Bottom of the lowest band, from local energies, in a monoclinic lattice with space group P2₁/m

A particle in the infinite continuum has H = −∇² + V, where

V = 0.3 C₁ + 0.2 C₂ + 0.2 C₃
C₁ = cos x
C₂ = cos z
C₃ = sin x sin y

The coordinates are the phases bᵢ·r of the cell's reciprocal basis, so ∇² = ∂x² + 0.5∂x∂z + 1.25∂y² + 1.5∂z², with energies in units of ħ²b₁²/2m. Reciprocal vectors G = (h, j, l) have integer entries, and |G|² = h² + 0.5hl + 1.25j² + 1.5l². Bound the least energy E₀, which is measured from V's mean.

Bounds are rounded outwards (lower ones down, upper ones up). Percentages come from the printed numbers.

Term by term V ≥ −(0.3×1 + 0.2×1 + 0.2×1) = −0.7, and subdividing the cell proves V ≥ v = −0.561. To improve on E₀ ≥ −0.561, write H = (∇ + ∇S)†·(∇ + ∇S) + ε, with S real and periodic. Here ε = V + ∇²S − |∇S|² is the local energy of exp(−S). The first term is nonnegative and annihilates exp(−S), so min ε ≤ E₀ ≤ max ε (Barta).

Build S from C₁, C₂ and C₃. Each symmetrized wave C below has −∇²C = tC, so its coefficient in ∇Cᵢ·∇Cⱼ is that in CᵢCⱼ times (tᵢ + tⱼ − t)/2.

wave | t | size at most
C₁ | 1 | 1
C₂ | 1.5 | 1
C₃ | 2.25 | 1
C₄ = cos(x − z) | 2 | 1
C₅ = cos(x + z) | 3 | 1
C₆ = sin(x − z) sin y | 3.25 | 1
C₇ = cos 2x | 4 | 1
C₈ = sin(x + z) sin y | 4.25 | 1
C₉ = cos 2y | 5 | 1
C₁₀ = sin 2x sin y | 5.25 | 1
C₁₁ = cos 2z | 6 | 1
C₁₂ = cos 2x cos 2y | 9 | 1

C₁² = 1/2 + (1/2) C₇, so |∇C₁|² = 1/2 − (1/2) C₇
C₁C₂ = (1/2) C₄ + (1/2) C₅, so ∇C₁·∇C₂ = (1/8) C₄ − (1/8) C₅
C₁C₃ = (1/2) C₁₀, so ∇C₁·∇C₃ = −(1/2) C₁₀
C₂² = 1/2 + (1/2) C₁₁, so |∇C₂|² = 3/4 − (3/4) C₁₁
C₂C₃ = (1/2) C₆ + (1/2) C₈, so ∇C₂·∇C₃ = (1/8) C₆ − (1/8) C₈
C₃² = 1/4 − (1/4) C₇ − (1/4) C₉ + (1/4) C₁₂, so |∇C₃|² = 9/16 − (1/16) C₇ + (1/16) C₉ − (9/16) C₁₂

For S = s₁C₁ + s₂C₂ + s₃C₃, ε has mean −0.5 s₁² − 0.75 s₂² − 0.5625 s₃², and its terms include C₁ times 0.3 − s₁, C₂ times 0.2 − 1.5 s₂ and C₃ times 0.2 − 2.25 s₃.

The coefficients 0.3, 2/15 and 4/45 would make ∇²S cancel V. Tuned for a term-by-term estimate, S = 0.3 C₁ + 0.13 C₂ + 0.089 C₃ gives
ε = −0.0621305625 + 0.005 C₂ − 0.00025 C₃ − 0.00975 C₄ + 0.00975 C₅ − 0.0028925 C₆ + 0.0454950625 C₇ + 0.0028925 C₈ − 0.0004950625 C₉ + 0.0267 C₁₀ + 0.012675 C₁₁ + 0.0044555625 C₁₂.
The waves add up to at most 0.12036 in size, so E₀ ≥ −0.1825.

Tuned for the true minimum, S = 0.24 C₁ + 0.12 C₂ + 0.08 C₃ gives
ε = −0.0432 + 0.06 C₁ + 0.02 C₂ + 0.02 C₃ − 0.0072 C₄ + 0.0072 C₅ − 0.0024 C₆ + 0.0292 C₇ + 0.0024 C₈ − 0.0004 C₉ + 0.0192 C₁₀ + 0.0108 C₁₁ + 0.0036 C₁₂.
At (π/2, 3π/2, π/2), ε ≈ −0.1136, and subdivision proves −0.1184 ≤ ε ≤ 0.084 everywhere.

Since min ε is concave in S, it can be maximized numerically, and then proved by subdivision. The listed waves join S in order of their terms' sizes in the last ε above. The shortfall is measured from the upper end of −0.060847 ≤ E₀ ≤ −0.060846, which Ritz's method and a Schur complement give in 616 fully symmetric functions (the ground state is positive, so it has that symmetry).

waves in S | rounded coefficients of C₁, C₂, C₃ | E₀ ≥ | relative shortfall | time
C₁, C₂ and C₃ | 0.24, 0.12, 0.080 | −0.1184 | 95% | 65 ms
+ C₇, C₁₀ | 0.28, 0.12, 0.086 | −0.0929 | 53% | 88 ms
+ C₄, C₅, C₁₁ | 0.29, 0.13, 0.088 | −0.0731 | 20% | 0.1 s
+ C₆, C₈, C₉, C₁₂ | 0.29, 0.13, 0.087 | −0.0682 | 12% | 0.4 s
+ 12 more from the previous row's ε | 0.29, 0.13, 0.088 | −0.0621 | 2.1% | 1.3 s
+ 24 more from the previous row's ε | 0.29, 0.13, 0.088 | −0.06097 | 0.20% | 1.3 s

Second-order perturbation theory gives −0.3²×(1/2)/1 − 0.2²×(1/2)/1.5 − 0.2²×(1/4)/2.25 ≈ −0.06278, which is provably too low, by about 3.2% of |E₀|.

Scale V by λ, and compare the first row's bound and relative shortfall with those of the Schur complement on the 5 functions of least t, which lowers λV among the rest to a floor proved afresh for each λ. Barta's bounds use the unrounded coefficients.

λ | E₀ at most | floor of λV | rounded coefficients in S | Barta | Schur
0.25 | −0.00391550 | −0.141 | 0.073, 0.033, 0.022 | −0.00897 (129%) | −0.00391564 (0.0036%)
1 | −0.060846 | −0.561 | 0.24, 0.12, 0.080 | −0.1184 (95%) | −0.06098 (0.22%)
4 | −0.746 | −2.25 | 0.59, 0.35, 0.24 | −1.017 (36%) | −0.822 (10%)
16 | −5.40 | −8.97 | 1.3, 0.81, 0.64 | −6.05 (12%) | −8.03 (49%)

Barta's bound is the higher only at λ = 16.